Quantum bond vibrations in a C₁₅H₁₁⁻ skeleton with one five-membered ring and two seven-membered rings

In a Su–Schrieffer–Heeger model without Coulomb terms, 16 π electrons in all, each of spin ½, move on 15 carbon atoms, bonded along 1–2–3–4–5–6–7–8–9–10–11–12–1, 4–10, 6–15–14–13–7. The one-electron matrix h has −t on each of the 17 bonds, and each t is the coordinate of its own untruncated oscillator, with the potential (t − 1)²/κ and the quantum ω. In units of an unstrained bond's hopping, κ = 1 and ω = 0.1. Enclose the ground energy E, counted from the free oscillators' zero-point energy.

Bounds are rounded outwards (lower ones down, upper ones up), and both terms of a bond's energy are rounded so as to lower it. The tables' gaps come from the printed numbers.

At t = 1, det(x + h) = x¹⁵ − 17x¹³ + 113x¹¹ − 2x¹⁰ − 374x⁹ + 16x⁸ + 649x⁷ − 38x⁶ − 568x⁵ + 26x⁴ + 221x³ − 26x − 2. The occupied Hückel levels are −2.390, −2.064, −1.557, −1.478, −1.143, −0.913, −0.487, 0.081, which give −19.902. A Lewis structure that doubles 1–12, 3–4, 5–6, 7–13, 8–9, 10–11, 14–15, at t = 2, gives E ≤ −7·3 = −21.

At any geometry the electrons' energy is at least −tr|X| + μ, with X = h − μ, and tr|X| ≤ tr(A + XA⁻¹X)/2 for every matrix A > 0. That is quadratic in the t's, so H lies above a set of softened harmonic oscillators. For μ = 0 and a diagonal A, each atom adds −A/2. A bond gains −ct², with c the mean of 1/A on its two atoms, and its ground energy is −c/(1 − κc) + (ω/2)(√(1 − κc) − 1).
A = 2.5, as in McClelland's bound, gives E ≥ −15·1.25 − 17(0.6667 + 0.0113) = −30.276. Better, take A = 2.4 on the eleven atoms with two bonds and 2.8 on the four atoms with three bonds:
seven bonds of type 2–2: c = 5/12, 1 − κc = 7/12, energy −0.7143 − 0.0119
eight bonds of type 2–3: c = 65/168, 1 − κc = 103/168, energy −0.6311 − 0.0109
two bonds of type 3–3: c = 5/14, 1 − κc = 9/14, energy −0.5556 − 0.01
So E ≥ −(11·2.4 + 4·2.8)/2 − 7·0.7262 − 8·0.642 − 2·0.5656 = −30.1506.

From above, relaxing the bonds to t = 1 + κp, with p the bond order, moves the levels to −3.71, −3.25, −2.55, −2.37, −1.89, −1.39, −0.85, −0.19, at an elastic cost of 6.347. From the unrounded levels, that determinant gives E ≤ −26.056, and mixing in states with one phonon and one electron–hole pair gives E ≤ −26.127 (30 ms). The unrounded levels' HOMO–LUMO gap goes from 0.299 to 1.051. The tables give upper minus lower bound relative to the upper bound's gain over Hückel, here 6.225. The choice A = |X|, with μ at the Fermi level, makes the inequality exact at one geometry. At the relaxed one its diagonal is 2.08, 2.15, 2.08, 2.40, 2.01, 2.42, 2.40, 2.11, 2.12, 2.38, 2.02, 2.14, 2.13, 2.19, 2.12. The first two rows are worked above, and the last bound is a separate certificate with a full matrix A.
A | E ≥ | gap
a number | −30.276 | 67%
by number of bonds | −30.1506 | 65%
|X| with every t ≈ 1.58 | no bound: the oscillators are unstable | undefined
|X| at the relaxed geometry | no bound: the oscillators are unstable | undefined
optimized (90 ms) | −26.435 | 4.9%

The optimized A leaves frequencies of 0.18 to 0.80 times ω. Against the determinant it loses 0.379, 4.1% of that in the potential's minimum and 95.9% in zero-point energy, while the phonon admixture gains 0.071. Uncertified:
bonds | Hückel p | relaxed t | mean t in the lower bound
1–2 | 0.54 | 1.37 | 1.45
1–12 | 0.69 | 1.84 | 1.75
2–3 | 0.75 | 1.87 | 1.80
3–4 | 0.44 | 1.33 | 1.39
4–5 | 0.68 | 1.81 | 1.74
4–10 | 0.46 | 1.35 | 1.37
5–6 | 0.47 | 1.37 | 1.42
6–7 | 0.48 | 1.53 | 1.49
6–15 | 0.63 | 1.64 | 1.62
7–8 | 0.53 | 1.39 | 1.43
7–13 | 0.55 | 1.61 | 1.60
8–9 | 0.73 | 1.85 | 1.80
9–10 | 0.51 | 1.38 | 1.43
10–11 | 0.60 | 1.78 | 1.69
11–12 | 0.60 | 1.42 | 1.50
13–14 | 0.69 | 1.66 | 1.65
14–15 | 0.61 | 1.63 | 1.63

one change | range of relaxed t | E ≥, relaxed A | E ≥, optimized A | E ≤ | gap
ω = 0.03 | as above | unstable | −26.175 | −26.078 | 1.6%
ω = 0.3 | as above | unstable | −27.118 | −26.250 | 14%
ω = 0.5 | as above | unstable | −27.736 | −26.354 | 21%
ω = 1 | as above | unstable | −29.115 | −26.564 | 38%
κ = 0.1 | 1.04 to 1.08 | −20.565 | −20.564 | −20.514 | 8.2%
κ = 0.2 | 1.08 to 1.16 | −21.224 | −21.219 | −21.128 | 7.4%
κ = 0.3 | 1.12 to 1.24 | −21.881 | −21.872 | −21.742 | 7.1%
κ = 1.2 | 1.38 to 2.06 | unstable | −27.752 | −27.410 | 4.6%
κ = 1.5 | 1.45 to 2.36 | unstable | −29.745 | −29.356 | 4.1%